Two equal rooms joined by three doors

The hard box 0 < x < 18, 0 < y < 8 has a thin hard wall at x = 9, open for 0 < y < 1, 3 < y < 5 and 6 < y < 7. Bound the lowest levels of the continuum −∇².

Bounds, including those on the lowest level's shift, are rounded outwards (lower ones down, upper ones up). Gaps and the shift come from the printed numbers.

Without the wall, the first levels are 97π²/5184 = 0.1847 and 145π²/5184 = 0.27606. With the doors shut, the first is 145π²/5184 = 0.27606. At energy E, the mode sin qy with q = mπ/8 has κ = √(q² − E), and with unit value at the wall and zero at both ends, its slope drops there by D = 2κ coth 9κ.

Weinstein's method lowers the levels by relaxing ψ = 0 on the wall to the single condition ∫gψ dy = 0. Take g = 2 on (1, 1.25), 3 on (1.25, 2.75), 12 on (2.75, 3), 11 on (5, 5.25), 5 on (5.25, 5.75), 7 on (5.75, 6), 4 on (7, 7.25) and 1 on (7.25, 8), so that G = ∫g sin qy dy = [2 cos(q) + cos(5q/4) + 9 cos(11q/4) − 12 cos(3q) + 11 cos(5q) − 6 cos(21q/4) + 2 cos(23q/4) − 7 cos(6q) + 4 cos(7q) − 3 cos(29q/4) − cos(8q)]/q. At E = 0.262:

m | κ | D | G | G²/D ≤
1 | 0.32831i | −3.474 | 12.364 | −44.00
2 | 0.5957 | 1.191 | −0.059 | 0.01
3 | 1.061 | 2.122 | 4.559 | 9.80
4 | 1.485 | 2.970 | 0.938 | 0.30
5 | 1.8956 | 3.791 | −7.5458 | 15.02
6 | 2.300 | 4.600 | −0.973 | 0.21
7 | 2.701 | 5.402 | 6.036 | 6.75
8 | 3.0996 | 6.199 | −3.9129 | 2.47
9 | 3.497 | 6.994 | −0.140 | 0.01
10 | 3.8935 | 7.787 | −1.289 | 0.22

The later terms add at most 8.57, for a total of at most −0.64. A negative total means that the constraint removes the one level below E, so λ₁ ≥ 0.262. From above, let ψ solve −∇²ψ = Eψ in each room. Across the doors it is piecewise linear, with 0 at the ends and 1 at 0.5, 6 at 3.5, 6 at 4, 6 at 4.5 and 2 at 6.5. Its transform is F = [4 sin(q/2) − 2 sin(q) − 12 sin(3q) + 12 sin(7q/2) + 12 sin(9q/2) − 12 sin(5q) − 4 sin(6q) + 8 sin(13q/2) − 4 sin(7q)]/q². At E = 0.266:

m | κ | D | F | F²D ≤
1 | 0.334346i | −5.018 | 9.507 | −453.5
2 | 0.5923 | 1.185 | −0.723 | 0.7
3 | 1.059 | 2.118 | −6.538 | 90.6
4 | 1.4837 | 2.967 | −0.336 | 0.4
5 | 1.89455 | 3.7891 | 6.4041 | 155.5
6 | 2.299 | 4.598 | 0.751 | 2.6
7 | 2.700 | 5.400 | −3.845 | 79.9
8 | 3.099 | 6.198 | 1.216 | 9.2
9 | 3.4965 | 6.993 | 1.139 | 9.1
10 | 3.893 | 7.786 | 0.606 | 2.9

The later terms add at most 69.8, for a total of at most −32.8. This has the sign of ∫|∇ψ|² − Eψ², so λ₁ ≤ 0.266. With several functions of each kind the sums become matrices, whose negative eigenvalues count the levels. The first row below starts afresh, with a constant g on each piece of wall and a single hat function in each door, and later rows subdivide these, most finely near the wall's tips. Levels that the first row already fixes to within 0.05% are left out.

functions g, ψ | λ₁ | λ₃ | λ₅ | λ₁'s gap/shift | time
3, 3 | 0.2587 to 0.2671 | 0.570 to 0.604 | 0.7335 to 0.7368 | 66% | 90 ms
13, 10 | 0.2624 to 0.2643 | 0.5857 to 0.5927 | 0.7345 to 0.7356 | 15% | 0.1 s
24, 21 | 0.26305 to 0.26352 | 0.5881 to 0.5900 | 0.7348 to 0.7352 | 3.7% | 0.3 s
51, 48 | 0.263253 to 0.263294 | 0.5889 to 0.5892 | 0.7349 to 0.7351 | 0.32% | 0.5 s

The shift of λ₁ from the shut room is 0.01276 to 0.01281, and the table divides by the first. This shift is also the splitting from the lowest odd state, since that ignores the doors.